BeHe₃⁹⁺ as an irregular planar cluster: a two-sided bound from Temple's inequality, with the next level bounded by Sturmians

An electron moves around these fixed nuclei, with positions (x, y, z) in bohr:
  1: charge 4 at (0.05, −0.12, 0)
  2: charge 2 at (0.3, 0.4, 0)
  3: charge 2 at (−0.15, 0.26, 0)
  4: charge 2 at (−0.6, 0.26, 0)
E is the ground-state energy. In atomic units, without the constant repulsion between the nuclei, H = −∇²/2 + V, where V is the sum over the nuclei of −(charge)/(distance from the nucleus). Write Δ for ∇².
A variational calculation with many Gaussians gives E ≈ −19.633 (computed). It guides the search, but the proof does not rely on it. The task is to bound E from both sides, without a basis set. Proved bounds are rounded outwards at each step, and the window comes from the printed bounds.

Let E₁ be the next level among states that are even in z, as the lowest one is. On these states (H − E)(H − E₁) ≥ 0, as no level lies between. For a trial state with mean ⟨H⟩ < E₁ and variance σ² = ⟨H²⟩ − ⟨H⟩², that gives
  ⟨H⟩ − σ²/(E₁ − ⟨H⟩) ≤ E ≤ ⟨H⟩ (Temple's inequality).
E₁ may be replaced by a proved lower bound that is still above ⟨H⟩, but not by a variational estimate, which is too high. So first bound E₁ from below.

Let T = (k² − ∇²)/2. By the Birman–Schwinger principle, H has as many levels below −k²/2 as −kT⁻¹V has eigenvalues above k. For one nucleus of charge Z, that operator's eigenvalues are Z/n, and its eigenfunctions are the Sturmians of shell n, which are hydrogen-like orbitals that all have the exponent k. Keep the shells n ≤ N on each nucleus, and raise its other eigenvalues to Z/(N + 1). In the inner product ⟨f|T|g⟩, that gives
  −kT⁻¹V ≤ C + F,
where the number C is the sum of Z/(N + 1) over the nuclei, and F is the sum of Z(1/n − 1/(N + 1)) times the projection on each shell that is kept. F has finite rank, so its eigenvalues are those of a small matrix of the Sturmians' overlaps. These are polynomials times exponentials, such as (1 + kR) exp(−kR) for two 1s Sturmians a distance R apart. If C plus F's second largest eigenvalue on these states is at most k, then E₁ ≥ −k²/2. Here are the smallest such k, rounded up, as shells are added:
  N | size of the matrix | C | k | F's two largest eigenvalues | −k²/2, rounded down
  1 | 4 | 5.000 | 6.17 | 2.189, 1.168 | −19.1
  2 | 16 | 3.333 | 5.27 | 3.500, 1.928 | −13.9
  3 | 40 | 2.500 | 5.04 | 4.344, 2.537 | −12.8
At k = 5.04, the condition was verified in interval arithmetic, which proves E₁ ≥ −12.8.

Terms that are alike share a coefficient, and are written as sums:
  Σ is over all the nuclei
  Σ_A is over nucleus 1
  Σ_C is over nucleus 3
  Σ_D is over nucleus 4
  Σ_K is over the pair (1, 3), 0.43 apart
  Σ_L is over the pair (2, 3), 0.47 apart
  Σ_M is over the pair (3, 4), 0.45 apart
  Σ_N is over the pair (1, 2), 0.58 apart
  Σ_T is over the triple (1, 2, 3)
Inside a sum, a, b and d are the electron's distances from the first, second and third nucleus. So |∇a| = 1 and Δa = 2/a, and c = ∇a·∇b is the cosine of the angle between the directions to the two nuclei. Also r² = x² + y² + z².

Now take ψ = P, with P a combination of Slater-like functions, so that Hψ = VP − ΔP/2. The variance is the mean square of Hψ/ψ − ⟨H⟩, the deviation of the local energy. The tables of regions show where that is large, but do not steer the search. Each round scans a fixed list of functions, with exponents and constants sized from the variational calculation, skipping any that are nearly combinations of those in use. Of the candidates that do not raise ⟨H⟩ too far, it keeps the one that gives the least σ². The others shown are sampled afterwards, favouring a low σ² or ⟨H⟩ but leaving out near-ties with the one kept. These rounds are only computed, and the last state is then treated rigorously.

Using the computed E, draw an exponent at random near 0.9√(−2E), and round it. Start with equal orbitals on all the nuclei, P = Σ(exp(−5.8a)).
Then ⟨H⟩ ≈ −16.9 and σ² ≈ 190. Temple's correction is about 190/4.1 ≈ 46.

Round 1. The variance comes from these regions:
  region | probability | share of σ² | mean deviation there
  within 0.2 of nucleus 1 | 9% | 4% | −3
  within 0.2 of nucleus 2 | 9% | 31% | 14
  within 0.2 of nucleus 3 | 12% | 21% | 4
  within 0.2 of nucleus 4 | 8% | 34% | 16
  in between | 57% | 10% | −4
  over 0.5 from every nucleus | 5% | under 0.5% | −3.9
Some of the candidates have these Laplacians:
  f = exp(−5.8√(0.1 + r²)), Δf = (33.64r²/(0.1 + r²) + 5.8r²/((0.1 + r²)√(0.1 + r²)) − 17.4/√(0.1 + r²)) exp(−5.8√(0.1 + r²)).
  f = Σ_L(exp(−5.8b)/(1 + a)), Δf = Σ_L((−11.6/(b(1 + a)) + 33.64/(1 + a) − 2/(a(1 + a)²) + 11.6c/(1 + a)² + 2/(1 + a)³) exp(−5.8b)).
  f = Σ_K(b exp(−5.8a)), Δf = Σ_K((2/b − 11.6b/a + 33.64b − 11.6c) exp(−5.8a)).
  f = Σ_L((a + b) exp(−2.9a − 2.9b)), Δf = Σ_L((2/a − 5.8(a + b)/a + 2/b − 5.8(a + b)/b − 11.6(1 + c) + 16.82(1 + c)(a + b)) exp(−2.9a − 2.9b)).
With the coefficients that minimize σ² for each of the 90 candidates, the results include:
  function | its coefficient | ⟨H⟩ | σ²
  exp(−5.8√(0.1 + r²)) | 12 | −19.33 | 34.6
  Σ_L(exp(−5.8b)/(1 + a)) | no gain (meaning under about 1%)
  Σ_K(b exp(−5.8a)) | 12 | −17.18 | 98.4
  Σ_L((a + b) exp(−2.9a − 2.9b)) | 19 | −17.24 | 22.7
  Σ_T((a + b + d) exp(−2a − 2b − 2d)) | 15 | −18.47 | 20.2
Keep Σ_T((a + b + d) exp(−2a − 2b − 2d)). Rounded, P = Σ(exp(−5.8a)) + 15 Σ_T((a + b + d) exp(−2a − 2b − 2d)).
Then ⟨H⟩ ≈ −18.5 and σ² ≈ 20. Temple's correction is about 20/5.7 ≈ 3.5.

Round 2. The variance comes from these regions:
  region | probability | share of σ² | mean deviation there
  within 0.2 of nucleus 1 | 7% | 60% | −10
  within 0.2 of nucleus 2 | 7% | 8% | 3.7
  within 0.2 of nucleus 3 | 9% | 3% | −1.5
  within 0.2 of nucleus 4 | 1% | 8% | 3
  in between | 64% | 18% | 0.5
  over 0.5 from every nucleus | 12% | 3% | 2.1
Some of the candidates have these Laplacians:
  f = Σ_C(a² exp(−20a)), Δf = Σ_C((6 − 120a + 400a²) exp(−20a)).
  f = Σ_A(exp(−5.8a)/(0.3 + a)), Δf = Σ_A((−11.6/(a(0.3 + a)) + 33.64/(0.3 + a) − 2/(a(0.3 + a)²) + 11.6/(0.3 + a)² + 2/(0.3 + a)³) exp(−5.8a)).
  f = Σ_M(ab exp(−10a − 10b)), Δf = Σ_M((2a/b + 2b/a − 20a(2 + c) − 20b(2 + c) + 2c + 200ab(1 + c)) exp(−10a − 10b)).
  f = Σ_N(exp(−5.8a)/(1 + b)), Δf = Σ_N((−11.6/(a(1 + b)) + 33.64/(1 + b) − 2/(b(1 + b)²) + 11.6c/(1 + b)² + 2/(1 + b)³) exp(−5.8a)).
With the coefficients that minimize σ² for each of the 89 candidates, the results include:
  function | its coefficient | ⟨H⟩ | σ²
  Σ_C(a² exp(−20a)) | no gain
  Σ_A(exp(−5.8a)/(0.3 + a)) | 0.72 | −18.77 | 11.5
  Σ_M(ab exp(−10a − 10b)) | 370 | −18.49 | 19.1
  Σ_N(exp(−5.8a)/(1 + b)) | 9.8 | −19.21 | 6.34
Keep Σ_N(exp(−5.8a)/(1 + b)). Rounded, P = Σ(exp(−5.8a)) + 20 Σ_T((a + b + d) exp(−2a − 2b − 2d)) + 9.8 Σ_N(exp(−5.8a)/(1 + b)).
Then ⟨H⟩ ≈ −19.2 and σ² ≈ 6.5. Temple's correction is about 6.5/6.4 ≈ 1.0.

Round 3. The variance comes from these regions:
  region | probability | share of σ² | mean deviation there
  within 0.2 of nucleus 1 | 15% | 20% | −1.0
  within 0.2 of nucleus 2 | 4% | 6% | 2.3
  within 0.2 of nucleus 3 | 7% | 19% | −3.6
  within 0.2 of nucleus 4 | 1% | 6% | 1
  in between | 63% | 41% | 0.2
  over 0.5 from every nucleus | 10% | 8% | 1.9
Some of the candidates have these Laplacians:
  f = exp(−10√(0.1 + r²)), Δf = (100r²/(0.1 + r²) + 10r²/((0.1 + r²)√(0.1 + r²)) − 30/√(0.1 + r²)) exp(−10√(0.1 + r²)).
  f = Σ_L(exp(−5a − 5b)), Δf = Σ_L((−10/a − 10/b + 50 + 50c) exp(−5a − 5b)).
With the coefficients that minimize σ² for each of the 88 candidates, the results include:
  function | its coefficient | ⟨H⟩ | σ²
  exp(−10√(0.1 + r²)) | 32 | −19.41 | 3.89
  exp(−5.8√(0.1 + r²)) | 13 | −19.50 | 3.14
  Σ_L(exp(−5.8b)/(1 + a)) | 2.5 | −19.27 | 5.23
  Σ_L(exp(−5a − 5b)) | 5.5 | −19.21 | 5.95
Keep exp(−5.8√(0.1 + r²)). Rounded, P = Σ(exp(−5.8a)) + 10 Σ_T((a + b + d) exp(−2a − 2b − 2d)) + 10 Σ_N(exp(−5.8a)/(1 + b)) + 13 exp(−5.8√(0.1 + r²)).
Then ⟨H⟩ ≈ −19.50 and σ² ≈ 3.2. Temple's correction is about 3.2/6.7 ≈ 0.48.

Round 4. The variance comes from these regions:
  region | probability | share of σ² | mean deviation there
  within 0.2 of nucleus 1 | 19% | 6% | 0.1
  within 0.2 of nucleus 2 | 3% | 5% | 0.7
  within 0.2 of nucleus 3 | 7% | 44% | −3.9
  within 0.2 of nucleus 4 | 1% | 16% | 1
  in between | 62% | 25% | 0.2
  over 0.5 from every nucleus | 8% | 4% | 1.0
Some of the candidates have these Laplacians:
  f = Σ_N((a + b) exp(−2.9a − 2.9b)), Δf = Σ_N((2/a − 5.8(a + b)/a + 2/b − 5.8(a + b)/b − 11.6(1 + c) + 16.82(1 + c)(a + b)) exp(−2.9a − 2.9b)).
  f = Σ_K((a² − b²) exp(−10a)), Δf = Σ_K((−60a + 20b²/a + 100a² − 100b² + 40bc) exp(−10a)).
  f = y² exp(−5.8√(0.3 + r²))/(0.3 + r²), Δf = (2/(0.3 + r²) − 40.6y²/((0.3 + r²)√(0.3 + r²)) − 14y²/(0.3 + r²)² + 33.64r²y²/(0.3 + r²)² + 29r²y²/((0.3 + r²)²√(0.3 + r²)) + 8r²y²/(0.3 + r²)³) exp(−5.8√(0.3 + r²)).
  f = Σ_M((a − b) exp(−5.8a)), Δf = Σ_M((2/a − 11.6(a − b)/a − 2/b + 11.6(c − 1) + 33.64(a − b)) exp(−5.8a)).
  f = Σ_M(b exp(−5.8a)), Δf = Σ_M((2/b − 11.6b/a + 33.64b − 11.6c) exp(−5.8a)).
  f = Σ_L(exp(−1.16a − 4.64b)), Δf = Σ_L((−2.32/a − 9.28/b + 1.3456(17 + 8c)) exp(−1.16a − 4.64b)).
With the coefficients that minimize σ² for each of the 87 candidates, the results include:
  function | its coefficient | ⟨H⟩ | σ²
  Σ_N((a + b) exp(−2.9a − 2.9b)) | −17 | −19.583 | 2.16
  Σ_K((a² − b²) exp(−10a)) | no gain
  y² exp(−5.8√(0.3 + r²))/(0.3 + r²) | 17 | −19.509 | 3.05
  Σ_M((a − b) exp(−5.8a)) | −1.9 | −19.513 | 2.22
  Σ_M(b exp(−5.8a)) | 2.8 | −19.536 | 1.97
  Σ_L(exp(−1.16a − 4.64b)) | 3.8 | −19.568 | 1.38
Keep Σ_L(exp(−1.16a − 4.64b)). Rounded, P = Σ(exp(−5.8a)) + 11 Σ_T((a + b + d) exp(−2a − 2b − 2d)) + 16 Σ_N(exp(−5.8a)/(1 + b)) + 22 exp(−5.8√(0.1 + r²)) + 4 Σ_L(exp(−1.16a − 4.64b)).
Then ⟨H⟩ ≈ −19.57 and σ² ≈ 1.4. Temple's correction is about 1.4/6.8 ≈ 0.21.

Round 5. The variance comes from these regions:
  region | probability | share of σ² | mean deviation there
  within 0.2 of nucleus 1 | 19% | 13% | 0.1
  within 0.2 of nucleus 2 | 3% | 4% | −0.9
  within 0.2 of nucleus 3 | 8% | 23% | −1.0
  within 0.2 of nucleus 4 | 1% | 12% | −3
  in between | 62% | 44% | 0.1
  over 0.5 from every nucleus | 7% | 4% | 0.6
Some of the candidates have these Laplacians:
  f = Σ_M(ab exp(−5a − 5b)), Δf = Σ_M((2a/b + 2b/a − 10a(2 + c) − 10b(2 + c) + 2c + 50ab(1 + c)) exp(−5a − 5b)).
  f = y exp(−5.8√(0.1 + r²))/(0.1 + r²), Δf = (−29y/((0.1 + r²)√(0.1 + r²)) − 10y/(0.1 + r²)² + 33.64r²y/(0.1 + r²)² + 29r²y/((0.1 + r²)²√(0.1 + r²)) + 8r²y/(0.1 + r²)³) exp(−5.8√(0.1 + r²)).
With the coefficients that minimize σ² for each of the 86 candidates, the results include:
  function | its coefficient | ⟨H⟩ | σ²
  Σ_M(ab exp(−5a − 5b)) | 60 | −19.611 | 0.820
  y exp(−5.8√(0.1 + r²))/(0.1 + r²) | no gain
  Σ_N((a + b) exp(−2.9a − 2.9b)) | −10 | −19.593 | 1.23
  Σ_M((a − b) exp(−5.8a)) | 3.6 | −19.603 | 0.939
Keep Σ_M(ab exp(−5a − 5b)). Rounded, P = Σ(exp(−5.8a)) + 6 Σ_T((a + b + d) exp(−2a − 2b − 2d)) + 11 Σ_N(exp(−5.8a)/(1 + b)) + 17 exp(−5.8√(0.1 + r²)) + 3.4 Σ_L(exp(−1.16a − 4.64b)) + 60 Σ_M(ab exp(−5a − 5b)).
Then ⟨H⟩ ≈ −19.61 and σ² ≈ 0.83. Temple's correction is about 0.83/6.8 ≈ 0.12.

Round 6. The variance comes from these regions:
  region | probability | share of σ² | mean deviation there
  within 0.2 of nucleus 1 | 18% | 21% | −0.1
  within 0.2 of nucleus 2 | 3% | 9% | −0.5
  within 0.2 of nucleus 3 | 9% | 23% | −0.4
  within 0.2 of nucleus 4 | 1% | 13% | −0.6
  in between | 62% | 32% | 0.1
  over 0.5 from every nucleus | 7% | 2% | 0.2
Some of the candidates have these Laplacians:
  f = Σ_K(ab exp(−10a − 10b)), Δf = Σ_K((2a/b + 2b/a − 20a(2 + c) − 20b(2 + c) + 2c + 200ab(1 + c)) exp(−10a − 10b)).
  f = Σ_M(exp(−2.9a − 2.9b)/(a + b)), Δf = Σ_M((−5.8/(a(a + b)) − 5.8/(b(a + b)) + 16.82(1 + c)/(a + b) − 2/(a(a + b)²) − 2/(b(a + b)²) + 11.6(1 + c)/(a + b)² + 4(1 + c)/(a + b)³) exp(−2.9a − 2.9b)).
  f = Σ_M(exp(−5.8a)/(1 + b)), Δf = Σ_M((−11.6/(a(1 + b)) + 33.64/(1 + b) − 2/(b(1 + b)²) + 11.6c/(1 + b)² + 2/(1 + b)³) exp(−5.8a)).
  f = Σ_M(exp(−2.9a − 2.9b)), Δf = Σ_M((−5.8/a − 5.8/b + 16.82(1 + c)) exp(−2.9a − 2.9b)).
  f = x exp(−10√(0.1 + r²)), Δf = (100r²x/(0.1 + r²) + 10r²x/((0.1 + r²)√(0.1 + r²)) − 50x/√(0.1 + r²)) exp(−10√(0.1 + r²)).
  f = Σ_L((b − a) exp(−5.8b)), Δf = Σ_L((−2/a + 2/b − 11.6(b − a)/b + 11.6(c − 1) + 33.64(b − a)) exp(−5.8b)).
With the coefficients that minimize σ² for each of the 85 candidates, the results include:
  function | its coefficient | ⟨H⟩ | σ²
  Σ_K(ab exp(−10a − 10b)) | 140 | −19.609 | 0.793
  Σ_M(exp(−2.9a − 2.9b)/(a + b)) | 0.50 | −19.616 | 0.678
  Σ_M(exp(−5.8a)/(1 + b)) | 0.62 | −19.613 | 0.798
  Σ_M(exp(−2.9a − 2.9b)) | 1.7 | −19.616 | 0.698
  x exp(−10√(0.1 + r²)) | −34 | −19.618 | 0.693
  Σ_L((b − a) exp(−5.8b)) | no gain
Keep Σ_M(exp(−2.9a − 2.9b)/(a + b)). Rounded, P = Σ(exp(−5.8a)) + 7 Σ_T((a + b + d) exp(−2a − 2b − 2d)) + 13 Σ_N(exp(−5.8a)/(1 + b)) + 20 exp(−5.8√(0.1 + r²)) + 4 Σ_L(exp(−1.16a − 4.64b)) + 74 Σ_M(ab exp(−5a − 5b)) + 0.5 Σ_M(exp(−2.9a − 2.9b)/(a + b)).
Then ⟨H⟩ ≈ −19.62 and σ² ≈ 0.70. Temple's correction is about 0.70/6.8 ≈ 0.10.

Round 7. The variance comes from these regions:
  region | probability | share of σ² | mean deviation there
  within 0.2 of nucleus 1 | 18% | 27% | −0.2
  within 0.2 of nucleus 2 | 3% | 8% | −1.0
  within 0.2 of nucleus 3 | 9% | 23% | −0.3
  within 0.2 of nucleus 4 | 1% | 5% | 0.4
  in between | 62% | 34% | 0.1
  over 0.5 from every nucleus | 7% | 3% | 0.2
Some of the candidates have these Laplacians:
  f = Σ_K((b − a) exp(−5.8b)), Δf = Σ_K((−2/a + 2/b − 11.6(b − a)/b + 11.6(c − 1) + 33.64(b − a)) exp(−5.8b)).
  f = Σ_D(a³ exp(−5.8a)), Δf = Σ_D((12a − 46.4a² + 33.64a³) exp(−5.8a)).
  f = Σ_K(b² exp(−5.8a)), Δf = Σ_K((6 − 11.6b²/a + 33.64b² − 23.2bc) exp(−5.8a)).
  f = Σ_N((a − b) exp(−5.8a)), Δf = Σ_N((2/a − 11.6(a − b)/a − 2/b + 11.6(c − 1) + 33.64(a − b)) exp(−5.8a)).
With the coefficients that minimize σ² for each of the 84 candidates, the results include:
  function | its coefficient | ⟨H⟩ | σ²
  Σ_K((b − a) exp(−5.8b)) | 1.5 | −19.616 | 0.576
  Σ_D(a³ exp(−5.8a)) | no gain
  Σ_K(b² exp(−5.8a)) | no gain
  Σ_N((a − b) exp(−5.8a)) | −2.1 | −19.623 | 0.558
  x exp(−10√(0.1 + r²)) | −43 | −19.623 | 0.526
Keep x exp(−10√(0.1 + r²)). Rounded, P = Σ(exp(−5.8a)) + 8 Σ_T((a + b + d) exp(−2a − 2b − 2d)) + 14 Σ_N(exp(−5.8a)/(1 + b)) + 20 exp(−5.8√(0.1 + r²)) + 4 Σ_L(exp(−1.16a − 4.64b)) + 70 Σ_M(ab exp(−5a − 5b)) + 0.6 Σ_M(exp(−2.9a − 2.9b)/(a + b)) − 40x exp(−10√(0.1 + r²)).
Then ⟨H⟩ ≈ −19.622 and σ² ≈ 0.53. Temple's correction is about 0.53/6.8 ≈ 0.078.
One more round still finds a gain, but only seven rounds were planned, so stop here.

For the last state kept, integration with interval arithmetic on boxes, with separate bounds at the nuclei and far away, gives −19.6280 ≤ ⟨H⟩ ≤ −19.6169 and σ² ≤ 0.542. Temple's correction is at most 0.542/6.81 ≤ 0.0796, which proves −19.7076 ≤ E ≤ −19.6169, a window of 0.091.